A moment bootstrap for the spinless t–V model on the square lattice of columnar dimers at n = 1/2

Spinless fermions move on an infinite two-dimensional lattice with sites A and B in each cell. Each cell's bonds, with the far end's cell offset in brackets, are of three types:
  α (dimers): A–B, with t = 1, V = 1.5
  β (between dimers): B–A(1,0), with t = 0.7, V = 1.05
  γ (between dimers): A–A(0,1), B–B(0,1), with t = 0.7, V = 1.05
Each site has four bonds.

  H = Σ_bonds [−t T_ij + V q_i q_j],

with T_ij = c†_i c_j + h.c. and q_i = n_i − ½. There are n = 1/2 fermions per site, or 1 per cell, and e is the ground-state energy per site. Which families of operators raise the lower bound on e most?

Bounds on e are rounded outwards (lower ones down, upper ones up). Gaps and percentages come from the rounded bounds.

For any operators O_a, the matrix ⟨O_a† O_b⟩ is positive semidefinite. The expectation values (moments) of a ground state averaged over the symmetries of H, particle–hole included, obey this. So the least energy of all symmetric moments that do, and that have the given density, is a lower bound, which a sum of squares certifies. Sites are named by position, so B10 is site B of cell (1,0). The equation of motion
  [c(A11), H] = −0.7 [c(B01) + c(A10) + c(A12)] − c(B11) + 1.05 [q(B01) + q(A10) + q(A12)] c(A11) + 1.5 q(B11) c(A11)
suggests which O to try.

Positive density matrices on single bonds, kept throughout, give e ≥ −2.1313. At that optimum the amplitudes g = ⟨c†_i c_j⟩ around a site have Σg² = 4 × 0.500² ≈ 1.000, above Pauli's limit ⟨n⟩(1 − ⟨n⟩) = 0.500 × 0.500 ≈ 0.250. Operators are taken from windows: those of radius 0 to 3, counted in bonds, around the sites A00 B00 A01 B01 A02 hold 5, 14, 27 and 44 sites. Taking as O every c_i and c†_i in the largest window gives −1.2422. With windows of radius 0, 1, 2 and 3 this bound is −1.5646, −1.2779, −1.2529 and −1.2422.

Upper bounds come from trial states. Uncorrelated sites, filled at random, have energy 0. A Hartree–Fock state in a doubled cell (densities that differ by up to 0.75 on equivalent sites) gives e ≤ −0.8708. Separate strips holding 7/8 of the bonds, in matrix-product states of bond dimension 50, give e ≤ −0.8466. A gap is the distance from a lower bound to −0.8708, relative to the energy 0.8708 gained over the uncorrelated sites.

Each round now tries every remaining family and keeps the best. One-site operators fill the window of radius 3, and the others that of radius 2, which has 41 bonds. Here a pair i, j is a bond; a triple i, j, k is any three connected sites; l is two bonds from i. Adjoints are included. The 7-site ρ is the density matrix of the sites A00 B00 A01 B01 A02 B02 A11. A ground state also has ⟨[H, O]⟩ = 0, which is tried for number-conserving O of low degree whose equation needs no new moments. Each entry is the rise of the rounded lower bound, in percent of the distance 0.3714 from −1.2422 to the upper bound, and 0 stands for anything under 0.05.
family | new moments at first | round 1 | round 2
{n_i, c†_i c_j} | 267 | 46.4 | 3.3
c_i c_j | 103 | 0 | 0
q_i c_j | 287 | 86.1 | kept
q_i q_j | 101 | 0 | 0
c_i c_j c_k | 340 | 0 | 0
c†_i c_l | 537 | 0 | 0
c_i c_l | 279 | 0 | 0
q_i c_l | 770 | 0 | 5.3
7-site ρ | 408 | 74.9 | 2.3
⟨[H, O]⟩ = 0 | 0 | no equations | 0.1
Once q_i c_j is in, the gain from q_i c_l grows from 0% to 5.3%. Most of what 7-site ρ offered in round 1 is also supplied by q_i c_j. Most of what {n_i, c†_i c_j} offered in round 1 is also supplied by q_i c_j.

In the ladder each row adds to those above it. The last columns are some uncertified means at one optimum. Sums and limits use their unrounded values.
added | moments | largest matrix | seconds for this solve alone | lower bound | gap | T_ij on α | q_i q_j on α | T_ij on β | T_ij on γ | q_i q_j on γ | Σg² | Pauli's limit
bonds only | 6 | 2 | <0.1 | −2.1313 | 145% | 1.000 | −0.250 | 1.000 | 1.000 | −0.250 | 1.000 | 0.250
c_i | 41 | 44 | <0.1 | −1.2422 | 43% | 0.576 | −0.250 | 0.467 | 0.300 | −0.250 | 0.182 | 0.250
q_i c_j | 328 | 126 | 0.3 | −0.9225 | 5.9% | 0.519 | −0.186 | 0.311 | 0.248 | −0.151 | 0.122 | 0.250
q_i c_l | 1565 | 262 | 7 | −0.9027 | 3.7% | 0.481 | −0.184 | 0.319 | 0.244 | −0.149 | 0.113 | 0.250

From the bound −0.9027 after round 2, leaving out q_i c_j costs 0.3395; c_i costs 0.1333; q_i c_l costs 0.0198.

The gap 0.0319 of the best bound splits among the terms of H by the difference of their uncertified means:
term | coefficient per site | mean in the bound | in the best trial state | part of the gap
T_ij on α bonds | −0.5 | 0.4810 | 0.4467 | 0.017
q_i q_j on α bonds | 0.75 | −0.1845 | −0.1895 | −0.004
T_ij on β bonds | −0.35 | 0.3187 | 0.2735 | 0.016
q_i q_j on β bonds | 0.525 | −0.1606 | −0.1583 | 0.001
T_ij on γ bonds | −0.7 | 0.2443 | 0.2362 | 0.006
q_i q_j on γ bonds | 1.05 | −0.1495 | −0.1536 | −0.004

Result: −0.9027 ≤ e ≤ −0.8708, a gap of 3.7%.